Two-orbital bosons with pair exchange on the chain of fused hexagons at filling 2

Each site of the infinite chain of fused hexagons (two legs ABAB…, with rungs between the A sites) holds any number of bosons a and b, with n = n_a + n_b. An A site (1/2 of all) has 2 leg bonds and 1 rung bond, and a B site has 2 leg bonds.
H = −Σ_leg K_ij − 2 Σ_rung K_ij + Σ u_i, with K_ij = a_i†a_j + b_i†b_j + h.c. and u = 33n(n − 1) − 3(a†² + b†²)(a² + b²).
Bound e, the lowest energy per site at mean density ⟨n⟩ = 2.

Bounds and percentage ranges are rounded outwards (lower ends down, upper ends up). Gaps and other percentages come from the printed numbers.

Anderson's bound writes H as a sum of overlapping cluster Hamiltonians h, each at least its lowest level. A chemical potential handles the density: replacing u by v = u − 90n shifts e by −180. Each h conserves N = Σ n, so small N can be diagonalized (levels at or near the minimum are rounded down, to certified floors). For the tail of large N, h is bounded by a sum of one-site floors, since ±K_ij ≤ n_i + n_j, and (a†² + b†²)(a² + b²) ≤ n² gives u ≥ −33n + 30n².
A leg bond, from A to B, has h = −K₁₂ + ¼v₁ + ½v₂. For N = 0…4 the lowest levels are 0, −45.044, −67.958, −85.829, −94.8255. For whole n the floor is 7.5n² − 31.75n ≥ 8n − 51.75 on A and 15n² − 62.5n ≥ 8n − 81 on B, so h ≥ 8N − 132.75, which is at least −92.75 from N = 5 on.
A rung bond has h = −2K₁₂ + ½(v₁ + v₂). For N = 0…4 the lowest levels are 0, −47, −90.58, −111.072, −126.9812. For whole n the floor is 15n² − 63.5n ≥ 10n − 87 on each end, so h ≥ 10N − 174, which is at least −124 from N = 5 on.
So e ≥ 180 − 94.8255 + 1/4 × (−126.9812) ≥ 53.429.

Trial states bound e from above. The best Gutzwiller product of one-site states that was found has n = 2 on A, and n = 2 on B. On-site energy 54 and hopping 0 give, allowing 0.001 for rounding errors, e ≤ 54.001. Products of clusters of 2 and 1 sites, holding all the rung bonds, give 53.879. A pair gas starts from n = 2 everywhere, each site in its lowest state, with energy 54. Exciting a bond to the normalized first-order correction to its two sites costs Δ = 66, with matrix element τ = 2√2 and 4√2 on leg and rung bonds. Let ψ be the square root of a distribution that excites disjoint bonds with weight y² each, y = 0.042 and 0.084. As ψ ≥ 0 and no off-diagonal element of H is positive, other hops can be dropped, and a bond that is excited with probability w adds at most w(Δ − 2τ/y). The monomer–dimer recursion gives w ≥ 0.001742 and 0.006957. With 1 and 1/4 bonds per site that adds at most −0.239, so e ≤ 53.761. Matrix-product states of bond dimension 2, 4 and 8 give 53.948, 53.845 and 53.800.

In the table, a cluster's bonds first have equal weights within a class, each with its share of its ends. Then each u, n and bond gets its own weight. The chemical potential is optimized for every entry. Sectors up to the listed N (lower for a row's smaller clusters) are certified one by one, on symmetric states, which hold the lowest level by Perron–Frobenius. A star is all the bonds at one site. Gaps from the reweighted bounds to 53.761 are relative to T = 0.469, the size of the retained hopping energy in the pair gas.
clusters | sites | N ≤ | states in the largest sector | e ≥ (equal) | e ≥ (reweighted) | gap | seconds
bonds | 2, 2 | 18 | 1330 | 53.429 | 53.450 | 66% | 1
pairs of adjacent bonds of one class + rung bonds | 3, 3, 2 | 9 | 1036 | 53.534 | 53.628 | 28% | 1
stars | 4, 3 | 14 | 60048 | 53.657 | 53.737 | 5.1% | 78

Once averaged over the lattice's symmetries, a state has the same ⟨n⟩, ⟨u⟩ and ⟨K⟩ throughout each class, and reweighting exploits that. The optimum of the equally weighted stars has these uncertified averages:
part | averages | its best share of the class's u or K
α: 1 A site of degree 3 | ⟨n⟩ = 2.00, ⟨u⟩ = 54.67 | 0.97
β: 2 B sites of degree 1 | ⟨n⟩ = 2.00, ⟨u⟩ = 54.11 | 0.18
γ: 1 A site of degree 1 | ⟨n⟩ = 2.00, ⟨u⟩ = 54.45 | 0.01
2 leg bonds α–β | ⟨K⟩ = 0.33 | 0.56
1 rung bond α–γ | ⟨K⟩ = 0.66 | 1.00
δ: 1 B site of degree 2 | ⟨n⟩ = 2.00, ⟨u⟩ = 54.31 | 0.82
ε: 2 A sites of degree 1 | ⟨n⟩ = 2.00, ⟨u⟩ = 54.17 | 0.02
2 leg bonds δ–ε | ⟨K⟩ = 0.39 | 0.44
After reweighting, ⟨u⟩ = 54.41 to 54.42 on A sites, ⟨u⟩ = 54.15 on B sites, ⟨K⟩ = 0.29 on leg bonds and ⟨K⟩ = 0.52 on rung bonds. Leaving the weights of n, of u or of the bonds unoptimized gives 53.671, 53.658 or 53.736. With all weights free, also making equivalent sites agree on every P(n) up to n = 5 adds nothing visible. Thus 53.737 ≤ e ≤ 53.761, and the Gutzwiller bound is too high by 51% to 57% of T.

With the hopping scaled by s, using reweighted pairs of adjacent bonds of one class + rung bonds (the Gutzwiller bound stays at 54.001):
s | e ≥
1/4 | 53.977
1/2 | 53.909
3/4 | 53.793
5/4 | 53.410
3/2 | 53.139
2 | 52.424
As e is concave in s, the true hopping energy at s = 1 is at least (53.139 − 53.761)/0.5 = −1.244 and at most (53.761 − 53.909)/0.5 = −0.296.